A parabolic quantum dot with Rashba coupling in a magnetic field

An electron in the continuum plane has H = ½π² + 18r² + 0.25(σ_xπ_y − σ_yπ_x) + σ_z, with π = p + 1.75(−y, x) for a field B = 3.5, Pauli matrices σ and ħ = m = e = 1. Enclose E, the lowest level with J = L_z + σ_z/2 = −3/2.

Bounds, including intermediate ones, are rounded outwards (lower ones down, upper ones up). Relative gaps and percentages come from the printed numbers.

The Fock–Darwin frequencies are Ω = √(36 + 3.0625) = 6.25 and Ω ± B/2 = 8 and 4.5. With n₊ and n₋ circular quanta, L_z = n₊ − n₋ and the energy is 6.25 + 8n₊ + 4.5n₋ + σ_z. The coupling raises n₊ while turning ↑ to ↓, with the squared element (0.25·8)²(n₊ + 1)/6.25 = 0.64(n₊ + 1), and raises n₋ while turning ↓ to ↑, with 0.2025(n₋ + 1). The sector is a chain with energies aᵢ and bonds bᵢ from i to i + 1:
i | n₊, n₋, spin | aᵢ | bᵢ²
0 | 0, 1, ↓ | 9.75 | 0.405
1 | 0, 2, ↑ | 16.25 | 0.64
2 | 1, 2, ↓ | 22.25 | 0.6075
3 | 1, 3, ↑ | 28.75 | 1.28
4 | 2, 3, ↓ | 34.75 | 0.81
5 | 2, 4, ↑ | 41.25 | 1.92

Read as a gauge field, the coupling costs 0.0625, and the diamagnetic inequality gives H ≥ 6 − 0.0625 − 1 = 4.9375. Completing a square on each mode instead leaves 6.25 + 1 − 0.08 for ↑ and 6.25 − 1 − 0.045 for ↓, so H ≥ 5.205.

Cutting the chain gives upper bounds. For lower bounds, Cauchy–Schwarz trades each bond b of the tail for shifts −w and −b²/w of its two sites. If the tail then stays above ε, there are at most as many levels below ε as negative pivots dᵢ = aᵢ − ε − bᵢ²/dᵢ₊₁.

Keep 3 sites, with w alternating between 0.032 and 0.052 from b₂ on. Site 3 becomes 28.75 − 0.052 − 0.6075/0.032 ≥ 9.7136250, and site 4 becomes 34.75 − 0.032 − 1.28/0.052 ≥ 10.1026153. Every two sites these rise by 6.2 and 0.19. At ε = 9.6877987:
  d₂ = 12.5622013 − 0.032 ≈ 12.5302
  d₁ = 6.5622013 − 0.64/12.5302 ≈ 6.5111247
  d₀ = 0.0622013 − 0.405/6.5111247 ≈ 0.000000065
With no negative pivots, E ≥ 9.6877987. The plain cut at ε = 9.6878000 has
  d₂ = 12.5622
  d₁ = 6.5622 − 0.64/12.5622 ≈ 6.51125351
  d₀ = 0.0622 − 0.405/6.51125351 ≈ −0.0000000049
With one negative pivot, E ≤ 9.6878000.

Keep 4 sites, with w alternating between 0.052 and 0.026 from b₃ on. Site 4 becomes 34.75 − 0.026 − 1.28/0.052 ≥ 10.1086153846, and site 5 becomes 41.25 − 0.052 − 0.81/0.026 ≥ 10.0441538461. Every two sites these rise by 0.19 and 4.7. At ε = 9.6877987657:
  d₃ = 19.0622012343 − 0.052 ≈ 19.0102
  d₂ = 12.5622012343 − 0.6075/19.0102 ≈ 12.5302447
  d₁ = 6.5622012343 − 0.64/12.5302447 ≈ 6.5111248176
  d₀ = 0.0622012343 − 0.405/6.5111248176 ≈ 0.000000000052
With no negative pivots, E ≥ 9.6877987657. The plain cut at ε = 9.6877987692 has
  d₃ = 19.0622012308
  d₂ = 12.5622012308 − 0.6075/19.0622012 ≈ 12.530331879
  d₁ = 6.5622012308 − 0.64/12.530331879 ≈ 6.51112516943
  d₀ = 0.0622012308 − 0.405/6.51112516943 ≈ −0.000000000087
With one negative pivot, E ≤ 9.6877987692.

In exact arithmetic, with gaps relative to the oscillator energy 6.25:
sites | first w | lower | upper | relative gap | seconds
1 | 0.063 | 9.686 | 9.751 | 0.010 | 0.04
2 | 0.052 | 9.68779 | 9.68828 | 7.8e-5 | 0.04
3 | 0.032 | 9.6877987 | 9.6878000 | 2.1e-7 | 0.04
4 | 0.052 | 9.6877987657 | 9.6877987692 | 5.6e-10 | 0.04

The eigenstate's weights on sites 0 to 3 are about 0.99050, 0.00946, 3.9e-5 and 6.5e-8 (uncertified). They give ⟨σ_z⟩ ≈ −0.981. Second-order perturbation theory from site 0 gives 9.75 − 0.405/6.5 ≈ 9.687692, which is below the best lower bound by 0.0017% of 6.25.

The lowest level at six values of J:
J | without the coupling | lower | upper
3/2 | 15.25 | 15.04323 | 15.04324
1/2 | 7.25 | 7.14489 | 7.14490
−1/2 | 5.25 | 5.21875 | 5.21876
−3/2 | 9.75 | 9.68779 | 9.68780
−5/2 | 14.25 | 14.15713 | 14.15714
−7/2 | 18.75 | 18.62675 | 18.62676
Of these, J = −1/2 is the lowest. Any other J has n₊ ≥ 2 or n₋ ≥ 4, so its quanta carry at least 16. Completing squares with a share 0.05 of that energy absorbs the coupling, and leaves at least 6.25 + 0.95·16 + min(1 − 0.08/0.05, −1 − 0.045/0.05) ≥ 19.550, so J = −1/2 is the ground state.